Heat-bath dynamics of the paths of a 3-state Markov chain

A doubly infinite sequence of the letters a, b, c is a stationary Markov chain, whose transition matrix is [[2,3,0], [3,1,1], [0,3,2]]/5. At rate 1 each site is redrawn given all the others. Bound the generator's gap Δ in equilibrium.

All bounds are rounded outwards (lower ones down, upper ones up). The percentage width comes from the printed bounds, as does the percentage after “at least”, which is rounded down.

Minus the generator is H = Σhᵢ, with projectors hᵢ = 1 − (conditional average over site i). In each context, with a dot for that site, the odds of a:b:c are
4:9:0 in a·a
2:1:0 in a·b b·a
9:1:3 in b·b
0:1:2 in b·c c·b
0:3:4 in c·c
Elsewhere its value is forced.
The moves connect all fillings of 2 or more sites, so only constants are invariant.

Path coupling gives Δ ≥ κ if a one-site difference between two copies always heals faster, by κ, than it spreads. The same update rule extends to forbidden configurations, so the copies may pass through those. The difference heals at rate 1, and spreads at the total variation by which it shifts a neighbour's law. When the site beyond is a, b, c, that is:
difference | either side | worst total
a/b | 14/39, 10/39, 2/3 | 4/3
a/c | 4/13, 2/3, 4/7 | 4/3
b/c | 2/3, 9/13, 2/21 | 18/13
So κ = 1 − 18/13 = −5/13, which fails.

H² is H plus anticommutators, and only nearby ones can be negative. They obey {hᵢ,hⱼ} ≥ −c(hᵢ + hⱼ), with c the largest canonical correlation below 1 between the two sites, given the rest. The leading cases, one for each nonzero value:
context | joint weights | c²
a··a | [[8,18,0], [18,9,0], [0,0,0]] | 252²/(26·27·26·27) = 0.129
a··b | [[4,2,0], [9,1,3], [0,0,0]] | 0.163
a··c | [[0,2,0], [0,1,2], [0,0,0]] | 4²/(2·3·3·2) = 4/9
b··c | [[0,9,0], [0,1,2], [0,3,4]] | 344/819
c··c | [[0,0,0], [0,3,6], [0,6,8]] | 12²/(9·14·9·14) = 4/441
So c ≤ 2/3: H² ≥ (1 − 2c)H has coefficient −1/3 and fails.

The transfer matrix on a, b, c is [[2,3,0], [3,1,1], [0,3,2]]/5. From (5x + 2)(5x − 2)(x − 1) = 0 its top eigenvalue is 1, with left vector (3, 3, 1) and right (1, 1, 1). So P(aa) = 6/35, P(ab) = 9/35, P(ba) = 9/35, P(bb) = 3/35, P(bc) = 3/35, P(cb) = 3/35, P(cc) = 2/35.

Upper bounds. A test function Σₓe^(ikx)uₓ gives Δ ≤ f/S, its Dirichlet form over its variance, per site. Below, [w] is 1 where the string w occurs and 0 elsewhere. For u = [c] at k = 0, f sums probability × rate × |change|² over one direction of each move that contributes: b(c→a)b 9/175 × 9/13 × 1; b(c→b)b 9/175 × 1/13 × 1; b(c→b)c 6/175 × 1/3 × 1; c(c→b)b 6/175 × 1/3 × 1; c(c→b)c 4/175 × 3/7 × 1. S is the Fourier sum of the covariances at all distances, and both come from unrounded values. The best few distinct bounds from each length of string, with k the best multiple of π/2 or π/3 for each u:
u | mean | covariance at distance 0, 1, … | k | S | f | Δ ≤
[b] | 3/7 | 12/49, −24/245, 48/1225 | π | 4/7 | 524/3185 | 131/455
[c] | 1/7 | 6/49, 9/245, 24/1225 | 0 | 88/343 | 46/637 | 161/572
[a] − [b] | 0 | 6/7, −9/35, 24/175 | π | 88/49 | 0.584 | 0.326
[a] − [c] | 2/7 | 24/49, 36/245, 96/1225 | 0 | 352/343 | 376/1225 | 0.300
[ab] | 9/35 | 234/1225, −81/1225, 162/6125 | π | 72/175 | 528/2275 | 22/39
[cc] | 2/35 | 66/1225, 24/1225, 36/6125 | 0 | 982/8575 | 76/1225 | 266/491
[bab] | 27/175 | 0.130, −729/30625, 972/30625 | π | 1242/4375 | 10224/56875 | 568/897
[bcc] | 6/175 | 0.0331, −36/30625, −36/30625 | 0 | 0.0291 | 576/30625 | 0.647
Optimizing u on 2, 3, 4, 5, 6 sites (4, 10, 24, 58, 140 parameters, 0.2 s) gives Δ ≤ 0.254, 0.2215, 0.2202, 0.2200, 0.2199 at k = 0.

Lower bounds. Let εₘ be the least nonzero level of m consecutive terms with the worst fixed boundary. Terms more than 1 apart commute, so their products are ≥ 0, and ‖h‖ ≤ 1. Squaring the block and adding its translates, as Knabe did, then gives Δ ≥ (mεₘ − 1)/(m − 1). Gosset and Mozgunov's weights j(m + 1 − j) on the terms give (28/27)(ε₆ − 3/28) at m = 6. A semidefinite program also finds a γ for which H² − γH splits into positive m-term pieces and positive distant products, so Δ ≥ γ.
m | largest matrix | εₘ ≥ | that boundary | Knabe | Gosset–Mozgunov | unknowns in the program | γ | seconds
2 | 7 | 1/3 | a…c | none | none | 9 | fails (≈ −0.32) | 0.03
3 | 17 | 0.2577 | c…c | none | none | 79 | 0.144 | 0.08
4 | 41 | 0.2501 | c…c | 0.000133 | 0.0596 | 528 | 0.2106 | 0.3
5 | 99 | 0.2266 | c…c | 0.0332 | 0.0915 | 3244 | 0.2169 | 9.7
6 | 239 | 0.2263 | c…c | 0.0715 | 0.123 | – | not run | 0.1

So 0.2169 ≤ Δ ≤ 0.2199, a width of 1.4% of the upper bound. The level ε₆ exceeds Δ by at least 2.9%.